Critical couplings of the tail (r − 1)²/r⁶ outside a hard core in two dimensions, from Birman–Schwinger traces

In the continuum in two dimensions, H = −∇² − g v(r) (ħ = 1, mass ½), with v(r) = (r − 1)²/r⁶ outside a hard core at r = 1, where the wavefunction vanishes. Bound states with |m| = 1 appear at couplings g₁ < g₂ < …. Bound the first two from the sums Tₙ = Σⱼ gⱼ⁻ⁿ, then repeat for |m| = 2 and for |m| = 3.

Bounds are rounded outwards (lower ones down, upper ones up). Percentages come from the printed numbers.

At zero energy the decaying radial function is f/r, with f″ − f′/r = −g v f and f(∞) = 1. It fits the core when the Jost function D(g) = f(1) vanishes. In f = Σ(−g)ⁿfₙ, with f₀ = 1, the step from v fₙ to fₙ₊₁ turns r^(−p) into r^(2−p)/((p − 2)p). With D = Σ(−g)ⁿdₙ:

v f₀ = 1/r⁴ − 2/r⁵ + 1/r⁶
f₁ = 1/(8r²) − 2/(15r³) + 1/(24r⁴)
d₁ = 1/8 − 2/15 + 1/24 = 1/30 ≈ 0.03333333
v f₁ = 1/(8r⁶) − 23/(60r⁷) + 13/(30r⁸) − 13/(60r⁹) + 1/(24r¹⁰)
f₂ = 1/(192r⁴) − 23/(2100r⁵) + 13/(1440r⁶) − 13/(3780r⁷) + 1/(1920r⁸)
d₂ = 1/192 − 23/2100 + 13/1440 − 13/3780 + 1/1920 = 221/604800 ≈ 0.0003654101
v f₂ = 1/(192r⁸) − 359/(16800r⁹) + 3643/(100800r¹⁰) − 2453/(75600r¹¹) + 1987/(120960r¹²) − 271/(60480r¹³) + 1/(1920r¹⁴)
f₃ = 1/(9216r⁶) − 359/(1058400r⁷) + 3643/(8064000r⁸) − 223/(680400r⁹) + 1987/(14515200r¹⁰) − 271/(8648640r¹¹) + 1/(322560r¹²)
d₃ ≈ 1.985017×10⁻⁶
d₄ ≈ 6.429336×10⁻⁹, d₅ ≈ 1.381836×10⁻¹¹, d₆ ≈ 2.113813×10⁻¹⁴

Decimals are shown rounded, and later steps use unrounded values. D is the determinant Π(1 − g/gⱼ) of a positive kernel, so T₁ = d₁, T₂ = d₁T₁ − 2d₂, and so on by Newton's identities:

T₂ = 1/900 − 221/302400 = 23/60480 ≈ 0.00038029101
T₃ = 23/1814400 − 221/18144000 + 216313/36324288000 ≈ 6.4510831×10⁻⁶
T₄ ≈ 2.1503610×10⁻⁷ − 1.3896216×10⁻⁷ + 6.6167237×10⁻⁸ − 2.5717342×10⁻⁸ ≈ 1.1652384×10⁻⁷
T₅ ≈ 2.1365022×10⁻⁹, T₆ ≈ 3.9332033×10⁻¹¹

Positivity means Tₙ^(−1/n) < g₁ < Tₙ₋₁/Tₙ. By Bonferroni's inequalities, the first zero of D cut off at order n is a lower bound for odd n and an upper one for even n. A validated node count gives 54.23215 < g₁ < 54.23216, and brackets give each printed bound's relative error, from the middle of that interval.

n | Tₙ^(−1/n) | Tₙ₋₁/Tₙ | zero at order n
1 | 30.0 (45%) | none | 30.0 (45%)
2 | 51.2 (5.6%) | 87.7 (62%) | none
3 | 53.71 (0.96%) | 59.0 (8.8%) | 49.8 (8.2%)
4 | 54.12 (0.21%) | 55.4 (2.2%) | 55.09 (1.6%)
5 | 54.207 (0.046%) | 54.54 (0.57%) | 54.166 (0.12%)
6 | 54.2261 (0.011%) | 54.320 (0.16%) | 54.2364 (0.0078%)

Four traces also define a 2×2 Ritz problem, (T₁ − gT₂)(T₃ − gT₄) = (T₂ − gT₃)², or g² − 530.6291g + 26113.47 = 0. Its roots G₁ ≈ 54.8903 and G₂ ≈ 475.74 give g₁ ≤ 54.90, 1.7 times closer than T₃/T₄, and g₂ ≤ 476. Taking G₂⁻⁴ ≈ 1.95×10⁻¹¹ out of T₄ raises that trace's bound from 54.1247 to g₁ ≥ 54.1270, which removes 2.1% of its error. Taking G₁⁻² ≈ 0.00033190 out of T₂ gives g₂ ≥ 143, which is 22% below the node count's g₂ ≈ 184.03.

For |m| = 2, the divisor is (p − 2)(p + 2):
v f₀ = 1/r⁴ − 2/r⁵ + 1/r⁶
f₁ = 1/(12r²) − 2/(21r³) + 1/(32r⁴)
d₁ = 1/12 − 2/21 + 1/32 = 13/672 ≈ 0.01934524
v f₁ = 1/(12r⁶) − 11/(42r⁷) + 205/(672r⁸) − 53/(336r⁹) + 1/(32r¹⁰)
f₂ = 1/(384r⁴) − 11/(1890r⁵) + 41/(8064r⁶) − 53/(25872r⁷) + 1/(3072r⁸)
d₂ = 1/384 − 11/1890 + 41/8064 − 53/25872 + 1/3072 = 10831/74511360 ≈ 0.0001453604
d₃ ≈ 5.929643×10⁻⁷, d₄ ≈ 1.526881×10⁻⁹
T₂ = 169/451584 − 10831/37255680 = 127/1520640 ≈ 0.00008351747
T₃ = 1651/1021870080 − 140803/50071633920 + 25474613/14320487301120 ≈ 5.825269×10⁻⁷
T₄ ≈ 1.12691215×10⁻⁸ − 1.21401311×10⁻⁸ + 1.14710355×10⁻⁸ − 6.1075232×10⁻⁹ ≈ 4.492503×10⁻⁹
Then g² − 1066.709g + 119725.9 = 0, so 122.15 ≤ g₁ ≤ 127.5 and, from T₃, 215 ≤ g₂ ≤ 940.

For |m| = 3, the divisor is (p − 2)(p + 4):
v f₀ = 1/r⁴ − 2/r⁵ + 1/r⁶
f₁ = 1/(16r²) − 2/(27r³) + 1/(40r⁴)
d₁ = 1/16 − 2/27 + 1/40 = 29/2160 ≈ 0.01342593
v f₁ = 1/(16r⁶) − 43/(216r⁷) + 509/(2160r⁸) − 67/(540r⁹) + 1/(40r¹⁰)
f₂ = 1/(640r⁴) − 43/(11880r⁵) + 509/(155520r⁶) − 67/(49140r⁷) + 1/(4480r⁸)
d₂ = 1/640 − 43/11880 + 509/155520 − 67/49140 + 1/4480 = 11773/155675520 ≈ 0.00007562525
d₃ ≈ 2.437236×10⁻⁷, d₄ ≈ 5.147818×10⁻¹⁰
T₂ = 841/4665600 − 11773/77837760 = 135461/4670265600 ≈ 0.00002900499
T₃ = 3928369/10087773696000 − 341417/336259123200 + 107171/146574489600 ≈ 1.052507×10⁻⁷
T₄ ≈ 1.413088×10⁻⁹ − 2.193509×10⁻⁹ + 3.272215×10⁻⁹ − 2.059127×10⁻⁹ ≈ 4.326670×10⁻¹⁰
Then g² − 1872.663g + 388507.1 = 0, so 219.2 ≤ g₁ ≤ 238 and, from T₃, 319 ≤ g₂ ≤ 1636.

In these two cases node counts give g₁ ≈ 123.14 and 223.40, and g₂ ≈ 296.00 and 439.46, so g₂/g₁ goes from 3.39 to 2.40 and 1.97. Bargmann's 1/T₁ now falls short of g₁ by 58% and 67%, and T₂^(−1/2) by 11% and 17%. These intervals don't order the second |m| = 1 level and the first |m| = 3 level, which the node count puts at g ≈ 184.03 and 223.40.